Free energy of the spin-1 Ising antiferromagnet in a field on the Union Jack lattice

The infinite Union Jack lattice has sites A and B in each cell (x,y). The bonds are A–A(1,0), A–A(0,1), A–B, A–B(−1,0), A–B(0,−1), A–B(−1,−1) and their translates, where a bare letter means cell 0. Each site has a spin σ = +1, 0 or −1. The Boltzmann weight has a factor (2/3)^(σᵢσⱼ) for each bond and 3^σᵢ for each site. Z sums these weights on a box of N sites with free boundaries. Bound p = lim (ln Z)/N, which is −βf per site.

Bounds are rounded outwards (lower ones down, upper ones up). Gaps and percentages come from the printed numbers, unless stated otherwise.

Label sublattices by x + y mod 2, and give the states +, 0, − independent probabilities (5/31, 9/31, 17/31) on A₀; (3/5, 11/40, 1/8) on A₁; (31/46, 11/46, 2/23) on B. By Gibbs–Bogoliubov, p is at least any state's entropy plus its mean log weight, here 0.88630 − 0.13228 ln(2/3) + 0.31545 ln 3, so p ≥ 1.2864.

Order the sites by y, then x, then letter, and write the weight as a product of one factor W per site, which depends on that site and on a few earlier ones, its shield. Summing over the last site turns its W into a number R(shield), and so on backwards, so each site multiplies Z by between min R and max R. Moving a positive factor from some sites in one W to their translates in another leaves p unchanged, and can make R more even. Each site is numbered 0, and its shield 1, 2, … is the first k of its list, but always includes those before the semicolon, with which it interacts.
A: B(−1,0), A(−1,0), B(0,−1), A(0,−1), B(−1,−1); B(1,−1), A(1,−1)
B: A; B(−1,0), B(1,−1), A(1,−1), B(0,−1), B(2,−1), A(2,−1)

With nothing moved, only the sites that interact with site 0 matter.
A: W = (2/3)^(σ₀σ₁ + σ₀σ₂ + σ₀σ₃ + σ₀σ₄ + σ₀σ₅) · 3^σ₀. The 243 sums run from R(++++−) = 0.889 + 1 + 1.125 = 3.014 to R(−−−−−) = 22.781 + 1 + 0.044 ≈ 23.83.
B: W = (2/3)^(σ₀σ₁) · 3^σ₀, so R(+) = 2 + 1 + 1/2 = 7/2, R(0) = 3 + 1 + 1/3 = 13/3, R(−) = 9/2 + 1 + 2/9 = 103/18.
Hence, rounding outwards, 3.013 × 7/2 ≤ e^(2p) ≤ 23.83 × 103/18, and 1.177 ≤ p ≤ 2.458.

At k = 1, move factors from 2,5 of A to 0,3 of A; 4,5 of A to 0,1 of A; 2 of A to 0 of A; 4 of A to 0 of A and 1 of B to 0 of A.
A: W = (2/3)^(σ₀σ₁ + σ₀σ₂ + σ₀σ₃ + σ₀σ₄ + σ₀σ₅) · 3^σ₀ · (7/6)^(σ₀σ₁ + σ₀σ₃ − σ₂σ₅ − σ₄σ₅) · (7/8)^(2σ₀ − σ₂ − σ₄) · (7/9)^σ₀. The 243 sums run from R(+−+−−) = 2.0516 + 0.5625 + 0.1542 ≈ 2.768 to R(−−−−−) = 5.606 + 0.563 + 0.056 = 6.225.
B: W = (2/3)^(σ₀σ₁) · 3^σ₀ · (9/7)^σ₁, so R(+) = 18/7 + 9/7 + 9/14 = 9/2, R(0) = 3 + 1 + 1/3 = 13/3, R(−) = 7/2 + 7/9 + 14/81 = 721/162.
Hence, rounding outwards, 2.768 × 13/3 ≤ e^(2p) ≤ 6.226 × 9/2, and 1.242 ≤ p ≤ 1.667.

Next, arbitrary moved factors are optimized for each side separately, the lower one by a local search. The upper bound is then the Markov entropy decomposition, which replaces the entropy per site by that of a site given its shield. Gaps are relative to Δ = p − 1.0986, the gain over uniformly random states, which is 0.242 at the midpoint of the best bounds.
k | shield states | p ≥ | p ≤ | gap/Δ | time
1 | 246 | 1.298 | 1.425 | 52% | 0.2 s
2 | 252 | 1.303 | 1.402 | 41% | 0.2 s
3 | 270 | 1.305 | 1.401 | 40% | 0.2 s
4 | 324 | 1.305 | 1.400 | 39% | 0.3 s
5 | 486 | 1.305 | 1.386 | 33% | 0.4 s
6 | 1,458 | 1.305 | 1.385 | 33% | 2 s
7 | 4,374 | 1.315 | 1.367 | 21% | 27 s

Adding A(1,−1) for A and A(2,−1) for B at k = 7 divides the gap by 1.5, while adding B(1,−1) for A and B(2,−1) for B at k = 6 removes 1.2% of it. The Bethe approximation, 1.3764, lies 3.9% of Δ above the best upper bound. At k = 5, the upper bound is 2.458 with nothing moved, 1.631 with one-site factors, 1.389 with pairs and 1.386 with triples, as with all factors. Leaving one site that doesn't interact with site 0 out of a k = 5 shield raises the unrounded upper bound by these shares of Δ: for B, B(−1,0) 4.4%, B(1,−1) 4.6%, A(1,−1) 3.1%, B(0,−1) 6.1%.

The local distribution that attains the k = 7 upper bound has, uncertified, ⟨σᵢσⱼ⟩ = −0.115 and ⟨σᵢ⟩ = 0.295, against −0.044 and 0.315 in the product state. With the weight 3^(σᵢ) changed to w^(σᵢ), w = 9/4 gives p ≤ 1.292 and w = 4 gives p ≤ 1.461. As p is convex in ln w, with slope ⟨σᵢ⟩, chords to p ≥ 1.315 prove 0.07 ≤ ⟨σᵢ⟩ ≤ 0.51, averaged over sites.